Exactly solvable pieces for the spin-1 Heisenberg model on the diamond-decorated tungsten carbide net, J = (1, −1/2)

Spins 1 sit on the infinite tungsten carbide net with every bond replaced by a bonded pair of sites, each joined to both its ends. Its 3D cell has 14 sites (A1, A2, B1 to B12), and B6(−1,0,−1) is B6 shifted by (−1,0,−1) cells. Each cell's 30 bonds form two symmetry classes:
class 1, J₁ = 1: A1–B1, A1–B2, A1–B3, A1–B4, A1–B5, A1–B6(−1,0,−1), A1–B7, A1–B8(−1,0,−1), A1–B9, A1–B10, A1–B11, A1–B12, A2–B1(0,−1,0), A2–B2, A2–B3, A2–B4(1,0,0), A2–B5(0,−1,0), A2–B6, A2–B7(0,−1,1), A2–B8, A2–B9(0,−1,1), A2–B10(0,0,1), A2–B11(1,0,0), A2–B12(0,0,1) (making a connected net)
class 2, J₂ = −1/2: B1–B5, B2–B3, B4–B11, B6–B8, B7–B9, B10–B12 (making dimers)
H = Σ J Sᵢ·Sⱼ counts each bond once, with ħ = 1. Bound the ground-state energy per site, e.

Decimal bounds are rounded outwards (lower ones down, upper ones up). Gaps and percentages come from the printed numbers.

Let cₖ be the mean of ⟨S·S⟩ over class k. The classes have 12/7 and 3/7 bonds per site, so e = (12/7)c₁ − (3/14)c₂. An operator inequality on a small piece, averaged over its symmetry copies, constrains c₁ and c₂ in any state. Minimizing e under such constraints gives a lower bound. A piece's sites are numbered as listed, and a sum of spins shares its letter with its quantum number.

Single bonds allow −2 ≤ c₁, c₂ ≤ 1, so e ≥ −51/14, with the optimum c = (−2, 1).

Stars.
(a) On the twelve-arm star {A1, B1, B2, B3, B4, B5, B7, B9, B10, B11, B12, B6(−1,0,−1), B8(−1,0,−1)}, K = S₂+…+S₁₃ and T = S₁+K give S₁·K = (1/2)T(T+1) − (1/2)K(K+1) − 1, with minimum −13 at (K, T) = (12, 11) (next −12 at (11, 10), then −11 at (10, 9)). Its twelve bonds of class 1 give 12c₁ ≥ −13, which the last optimum's −24 violates.
By c₂ ≤ 1 and (a), e = (3/14)(−c₂) + (1/7)(12c₁) ≥ −3/14 − 13/7 = −29/14, now at c = (−13/12, 1).

Simplices gain nothing, as c = (−13/12, 1) still satisfies the one inequality kept for these pieces: 2c₁ + c₂ ≥ −3, from equal weights on the triangle {A1, B1, B5}.

Complete multipartite pieces.
(b) On the square {A1, A2, B2, B3} (opposite corners first), K = S₁+S₂, L = S₃+S₄ and T = K+L give K·L = (1/2)T(T+1) − (1/2)L(L+1) − (1/2)K(K+1), with minimum −6 at (K, L, T) = (2, 2, 0) (next −5 at (2, 2, 1)). Its four bonds of class 1 give 4c₁ ≥ −6, which the last optimum's −13/3 satisfies.
They gain nothing, as c = (−13/12, 1) still satisfies the one inequality kept for these pieces.

Pieces with weighted inner bonds.
(c) On the 5-site piece {A1, B1, B4, B2, B3}, K = S₄+S₅, L = S₂+S₃+K and T = S₁+L give 2S₁·L + S₄·S₅ = T(T+1) − L(L+1) + (1/2)K(K+1) − 4, with minimum −9 at (K, L, T) = (1, 3, 2) and (2, 4, 3) (next −8 at (0, 2, 1)). Its bonds 1–2, 1–3, 1–4, 1–5 (class 1) and 4–5 (class 2), counted with their weights, give 8c₁ + c₂ ≥ −9, which the last optimum's −23/3 satisfies.
They gain nothing, as c = (−13/12, 1) still satisfies all 20 inequalities kept for these pieces. The others aren't listed here.

Trial states give upper bounds.
Put B1, B2, B3, B4, B5, B6, B7, B8, B9, B10, B11 and B12 down and A1 and A2 up in every cell. Then 24 of 24 and 0 of 6 bonds are antiparallel, so c = (−1, 1) and e ≤ −27/14 < −1.9285.
On each antiparallel bond, with i up and j down, now apply exp(−2iθ SˣᵢSʸⱼ), and write s = sin θ, u = cos θ. These gates commute, and a partner of spin S shortens a site's mean spin by u^(2S). Summing 2S over a site's partners gives m = 24 (A1, A2) and 4 (B1, B2, B3, B4, B5, B6, B7, B8, B9, B10, B11, B12). With g = uᵐ⁻¹, a gated bond's ⟨S·S⟩ is multiplied by gᵢgⱼ + s(gᵢ + gⱼ), and any other's by u^(2S) for each partner that its ends don't share:
  c₁ = −u²⁶ − su³ − su²³
  c₂ = 1
At s = 0.07, c ≈ (−1.0738, 1) and e ≤ −2.0550.

Each row keeps the pieces above it, except in the last column. Gaps run from the exact fractions above to the −2.0550 of the gated state, relative to its magnitude.
pieces added | inequalities kept for these pieces (the strongest for each left side) | e ≥ | gap | e ≥ from these and single bonds
single bonds | 4 | −3.6429 | 77% | −3.6429
stars | 3 | −2.0715 | 0.80% | −2.0715
simplices | 1 | −2.0715 | 0.80% | −3.6429
complete multipartite pieces | 1 | −2.0715 | 0.80% | −2.7858
pieces with weighted inner bonds | 20 | −2.0715 | 0.80% | −2.3572
The last column also rests on:
  for complete multipartite pieces, e = (3/14)(−c₂) + (3/7)(4c₁) ≥ −3/14 − 18/7 = −39/14
  for pieces with weighted inner bonds, e = (3/7)(−c₂) + (3/14)(8c₁ + c₂) ≥ −3/7 − 27/14 = −33/14
Of the inequalities kept in all rows together, 21 aren't printed above, as no bound in the table needs them.

So −2.0715 ≤ e ≤ −2.0550. The gated state leaves slack 0 in c₂ ≤ 1 and 0.1144 in (a). Multiplied by 3/14 and 1/7, that is 0% and 99% of the gap of 0.0165 (99% in all, owing to rounding). With e ≤ −2.0550, single bonds and the lettered inequalities force −1.084 ≤ c₁ ≤ −1.073; c₂ ≥ 0.923. Separable pairs have c₁ ≥ −1, so there are entangled bonds in class 1.